Effective mass along ∇x from the ground state's density, in a hexagonal lattice with plane group p6mm

In the infinite continuum, H = −∇² + (∇²√ρ)/√ρ has ground state √ρ, where

ρ = 1 + 0.15 C₁ + 0.1 C₂ − 0.1 C₃
C₁ = cos x + cos y + cos(x − y)
C₂ = cos(3x − 2y) + cos(3x − y) + cos(2x − 3y) + cos(2x + y) + cos(x − 3y) + cos(x + 2y)
C₃ = cos 3x + cos 3y + cos(3x − 3y)

The coordinates are the phases of the reciprocal basis vectors, in which ∇² = ∂x² + ∂x∂y + ∂y². For small k along ∇x the lowest band is φ|k|². Bound φ = m/m*, which is also a mean-field condensate's superfluid fraction at this density.

Bounds are rounded outwards (lower ones down, upper ones up). Percentages come from the printed numbers.

For periodic u, the state √ρ exp(iκ(x + u)) has energy κ²J, where J = ⟨ρ|∇(x + u)|²⟩ is a mean over the cell. The best u is exact to order κ², so φ = min J. Subdividing the cell proves 0.17 ≤ ρ ≤ 1.76, so φ ≥ 0.17. By Cauchy–Schwarz, any conserved current also gives a lower bound. A uniform one gives φ ≥ 1/⟨1/ρ⟩ ≥ 0.89. At fixed x, ρ averages to 1 + 0.15 cos x − 0.1 cos 3x, so the best u(x) gives the harmonic mean of that, φ ≤ 0.984.

Any u has a residual r = ∇·ρ∇(x + u), and correcting it would lower J by exactly ⟨r (−∇·ρ∇)⁻¹ r⟩. Replacing ρ there by its extremes puts the minimum between J − R/0.17 and J − R/1.76, where R = ⟨r (−∇²)⁻¹ r⟩. These 28 waves are needed, with −∇²f = tf:

wave | t | mean square
f₁ = sin x | 1 | 1/2
f₂ = sin y + sin(x − y) | 1 | 1
f₃ = sin(3x − y) + sin(2x + y) | 7 | 1
f₄ = sin(3x − 2y) + sin(x + 2y) | 7 | 1
f₅ = sin(2x − 3y) − sin(x − 3y) | 7 | 1
f₆ = sin 3x | 9 | 1/2
f₇ = sin 3y + sin(3x − 3y) | 9 | 1
f₈ = sin(2x − y) + sin(x + y) | 3 | 1
f₉ = sin 2x | 4 | 1/2
f₁₀ = sin 2y + sin(2x − 2y) | 4 | 1
f₁₁ = sin(4x − 2y) + sin(2x + 2y) | 12 | 1
f₁₂ = sin(4x − y) + sin(3x + y) | 13 | 1
f₁₃ = sin(4x − 3y) + sin(x + 3y) | 13 | 1
f₁₄ = sin(3x − 4y) − sin(x − 4y) | 13 | 1
f₁₅ = sin 4x | 16 | 1/2
f₁₆ = sin 4y + sin(4x − 4y) | 16 | 1
f₁₇ = sin(5x − 2y) + sin(3x + 2y) | 19 | 1
f₁₈ = sin(3x − 5y) − sin(2x − 5y) | 19 | 1
f₁₉ = sin(5x − y) + sin(4x + y) | 21 | 1
f₂₀ = sin(5x − 4y) + sin(x + 4y) | 21 | 1
f₂₁ = sin(4x − 5y) − sin(x − 5y) | 21 | 1
f₂₂ = sin 5x | 25 | 1/2
f₂₃ = sin 5y + sin(5x − 5y) | 25 | 1
f₂₄ = sin(6x − 3y) + sin(3x + 3y) | 27 | 1
f₂₅ = sin(6x − 2y) + sin(4x + 2y) | 28 | 1
f₂₆ = sin(6x − 4y) + sin(2x + 4y) | 28 | 1
f₂₇ = sin(6x − y) + sin(5x + y) | 31 | 1
f₂₈ = sin(6x − 5y) + sin(x + 5y) | 31 | 1

∇x·∇C₁ = −f₁ − 0.5 f₂, ∇x·∇C₂ = −2.5 f₃ − 2 f₄ − 0.5 f₅ and ∇x·∇C₃ = −3 f₆ − 1.5 f₇. So u = 0 has r = −0.15 f₁ − 0.075 f₂ − 0.25 f₃ − 0.2 f₄ − 0.05 f₅ + 0.3 f₆ + 0.15 f₇ and R = 0.15²×(1/2)/1 + 0.075²×1/1 + 0.25²×1/7 + 0.2²×1/7 + 0.05²×1/7 + 0.3²×(1/2)/9 + 0.15²×1/9 ≈ 0.03938, giving 0.768 ≤ φ ≤ 0.978, which gains nothing from below. Next vary u in f₁, f₂, f₃ and f₄.

−∇·(C₁∇f₁) = (1/4) f₂ + (3/4) f₈ + f₉
−∇·(C₂∇f₁) = (1/4) f₅ + (3/4) f₇ + (3/4) f₈ + (1/2) f₁₀ + (3/2) f₁₁ + (7/4) f₁₂
−∇·(C₃∇f₁) = (1/4) f₅ + f₉ + (5/4) f₁₃ + 2 f₁₅
−∇·(C₁∇f₂) = (1/2) f₁ − (1/4) f₂ + (3/4) f₈ + f₁₀
−∇·(C₂∇f₂) = (1/4) f₃ − (1/4) f₄ + (3/2) f₆ − (3/4) f₇ + (3/4) f₈ + f₉ − (1/2) f₁₀ + (3/2) f₁₁ + (7/4) f₁₃ + (7/4) f₁₄
−∇·(C₃∇f₂) = (1/4) f₃ − (1/4) f₄ + f₁₀ + (5/4) f₁₂ − (5/4) f₁₄ + 2 f₁₆
−∇·(C₁∇f₃) = (13/4) f₄ + (15/2) f₆ + (9/4) f₈ + 5 f₉ + (9/2) f₁₁ + (19/4) f₁₂
−∇·(C₂∇f₃) = (1/4) f₂ + (7/4) f₄ + (7/4) f₅ + 3 f₁₁ + 4 f₁₆ + (21/4) f₁₉ + (21/4) f₂₀ + (25/2) f₂₂ + (27/4) f₂₄ + 7 f₂₅
−∇·(C₃∇f₃) = (1/4) f₂ + (1/2) f₁₀ + (11/4) f₁₄ + (17/4) f₁₇ + (13/2) f₂₆ + (29/4) f₂₇
−∇·(C₁∇f₄) = (13/4) f₃ + (15/4) f₇ + (9/4) f₈ + (5/2) f₁₀ + (9/2) f₁₁ + (19/4) f₁₃
−∇·(C₂∇f₄) = −(1/4) f₂ + (7/4) f₃ − (7/4) f₅ + (3/4) f₈ + 8 f₁₅ + (21/4) f₁₉ + (21/4) f₂₁ + (25/4) f₂₃ + (27/4) f₂₄ + 7 f₂₆
−∇·(C₃∇f₄) = −(1/4) f₂ − (1/2) f₁₀ + (11/4) f₁₂ + (17/4) f₁₈ + (13/2) f₂₅ + (29/4) f₂₈

With coefficients c₁, c₂, c₃ and c₄, J = 1 + 0.15 c₁ + 0.15 c₂ + 0.5 c₃ + 0.4 c₄ + 0.5 c₁² + 0.075 c₁c₂ + 0.9625 c₂² + 7 c₃² + 1.325 c₃c₄ + 7 c₄². Near its minimum, u = −0.14 f₁ − 0.07 f₂ − 0.03 f₃ − 0.03 f₄ has J ≈ 0.9705 and
r = −0.00475 f₁ − 0.002375 f₂ − 0.020125 f₃ + 0.029875 f₄ − 0.05 f₅ + 0.34425 f₆ + 0.172125 f₇ + 0.061875 f₈ + 0.0365 f₉ + 0.01825 f₁₀ + 0.081 f₁₁ + 0.028875 f₁₂ + 0.016125 f₁₃ + 0.01275 f₁₄ − 0.004 f₁₅ − 0.002 f₁₆ − 0.01275 f₁₇ − 0.01275 f₁₈ + 0.0315 f₁₉ + 0.01575 f₂₀ + 0.01575 f₂₁ + 0.0375 f₂₂ + 0.01875 f₂₃ + 0.0405 f₂₄ + 0.0015 f₂₅ + 0.0015 f₂₆ − 0.02175 f₂₇ − 0.02175 f₂₈.
Then R ≈ 0.01283 (its largest parts being 51% from f₆, 26% from f₇ and 9.9% from f₈), so 0.895 ≤ φ ≤ 0.964. The best u has the symmetry of ∇x·∇ρ, and all such waves up to a cutoff give:

symmetrized waves in u | J ≤ | φ ≥ | φ ≤ | width/(1 − φ) | time
10 with t ≤ 9 | 0.9581 | 0.9474 | 0.9570 | 21% | 1 ms
22 with t ≤ 21 | 0.9566 | 0.9515 | 0.9561 | 10% | 5 ms
51 with t ≤ 52 | 0.95541 | 0.95499 | 0.95537 | 0.85% | 7 ms
115 with t ≤ 124 | 0.955295 | 0.955275 | 0.955293 | 0.040% | 10 ms
254 with t ≤ 273 | 0.95528826 | 0.95528796 | 0.95528823 | 0.00060% | 6 ms

So 1.04680448 ≤ m*/m ≤ 1.04680478. Second order in ρ − 1 gives 1 − 0.03938, which is provably too high, by about 12% of 1 − φ.

Changing the modulation gives:

ρ | second order | certified φ
1 + 0.075 C₁ + 0.05 C₂ − 0.05 C₃ | 0.9902 | [0.9898, 0.9899]
1 − 0.075 C₁ − 0.05 C₂ + 0.05 C₃ | 0.9902 | [0.9900, 0.9901]
1 + 0.1 C₂ − 0.1 C₃ | 0.9775 | [0.9769, 0.9770]
1 + 0.15 C₁ − 0.1 C₃ | 0.9756 | [0.9752, 0.9753]
1 + 0.15 C₁ + 0.1 C₂ | 0.9681 | [0.9670, 0.9671]